A particle in a heptomino

A · · · · ·
B C D E F G

A to G are unit squares. Bound the lowest eigenvalue λ of the continuum −∇² in the lettered region, with ψ = 0 on its walls. Which shared edges matter most to the lower bound?

Bounds are rounded outwards (lower ones down, upper ones up). Gaps, losses and percentages come from the printed bounds.

Enlarging the region lowers λ, so the enclosing 6×2 box gives λ ≥ π²(1/36 + 1/4) ≥ 2.741. Rounding it into a disc of the same area 7 also lowers it (Faber–Krahn), so λ ≥ 2.4048²π/7 ≥ 2.595. Along a wall-to-wall chord of length ℓ, the kinetic energy is at least π²/ℓ² per unit probability. Summed over the axis-parallel chords through a point, 1/ℓ² is 1/36 + 1/4 = 5/18 in B; 1/36 + 1 = 37/36 in C, D, E, F and G; 1/4 + 1 = 5/4 in A. So λ ≥ 5π²/18 ≥ 2.741.

The inscribed 6×1 rectangle BCDEFG gives λ ≤ 37π²/36 ≤ 10.15. A better trial state mixes the normalized ground states of two rectangles, each extended by zero: u₁ on BCDEFG (6×1, level 10.15) and u₂ on AB (1×2, level 12.34). Where they overlap, (∫uᵢuⱼ, ∫∇uᵢ·∇uⱼ) is (0.0802, 0.220) for u₁u₂. These are rounded to the safe side, and ψ = 5u₁ + u₂ has ∫ψ² ≥ 26.802 and ∫|∇ψ|² ≤ 268.29, so λ ≤ 10.02.

Hersch's method gives each shared edge its own number p, and adds p∫ψ² over that edge to the energy on one side and −p∫ψ² on the other, which changes nothing in total. Each square then separates into intervals with these Robin coefficients at their ends (∞ at walls), and λ is at least the lowest square's level. The table gives each interval's two coefficients and its ground state, with rounded constants and coordinates measured within the square, and adds up the exact levels, each rounded down.

square | x ends: ground state | y ends: ground state | level ≥
A | (∞, ∞): sin(πx) | (−1.3, ∞): sinh(0.978(1−y)) | 9.86 − 0.96 = 8.90
B | (∞, 1.1): sin(2.06x) | (∞, 1.3): sin(2.12y) | 4.24 + 4.49 = 8.73
C | (−1.1, 1.1): exp(−1.1x) | (∞, ∞): sin(πy) | −1.21 + 9.86 = 8.65
D | (−1.1, 1.1): exp(−1.1x) | (∞, ∞): sin(πy) | −1.21 + 9.86 = 8.65
E | (−1.1, 1.1): exp(−1.1x) | (∞, ∞): sin(πy) | −1.21 + 9.86 = 8.65
F | (−1.1, 1.3): sinh(1.08(1−x) + 1.2) | (∞, ∞): sin(πy) | −1.16 + 9.86 = 8.70
G | (−1.3, ∞): sinh(0.978(1−x)) | (∞, ∞): sin(πy) | −0.96 + 9.86 = 8.90

Hence λ ≥ 8.65, set by C, D and E. Subdividing tightens this. Each row below uses the optimal p on its grid for the lower bound, and Rayleigh–Ritz with piecewise biquadratic functions for the upper one. Graded parts grow as 1:3:5:… from both ends.

parts per side | numbers p | functions | lower | upper | gap/upper | time
1 | 6 | 13 | 8.74 | 9.60 | 9.0% | 8 ms
2 equal | 40 | 81 | 8.93 | 9.46 | 5.6% | 20 ms
4 equal | 192 | 385 | 9.14 | 9.39 | 2.7% | 30 ms
8 equal | 832 | 1665 | 9.26 | 9.37 | 1.2% | 0.1 s
8 graded | 832 | 1665 | 9.308 | 9.359 | 0.54% | 0.1 s
16 graded | 3456 | 6913 | 9.341 | 9.357 | 0.17% | 0.7 s

The certificate's 8.65 closes 89% of the gap between the chords' 2.741 and the upper bound 9.357.

The undivided squares give 8.748 with optimal p. Here one edge at a time is held at p = 0, a plain Neumann cut, and the others are re-optimized.

edge | size of its best p | λ ≥ | loss
A–B | 1.35 | 7.306 | 1.442
B–C | 1.06 | 7.420 | 1.328
C–D | 1.06 | 8.600 | 0.148
D–E | 1.06 | 8.729 | 0.019
E–F | 1.09 | 8.746 | 0.002
F–G | 1.35 | 8.748 | <0.001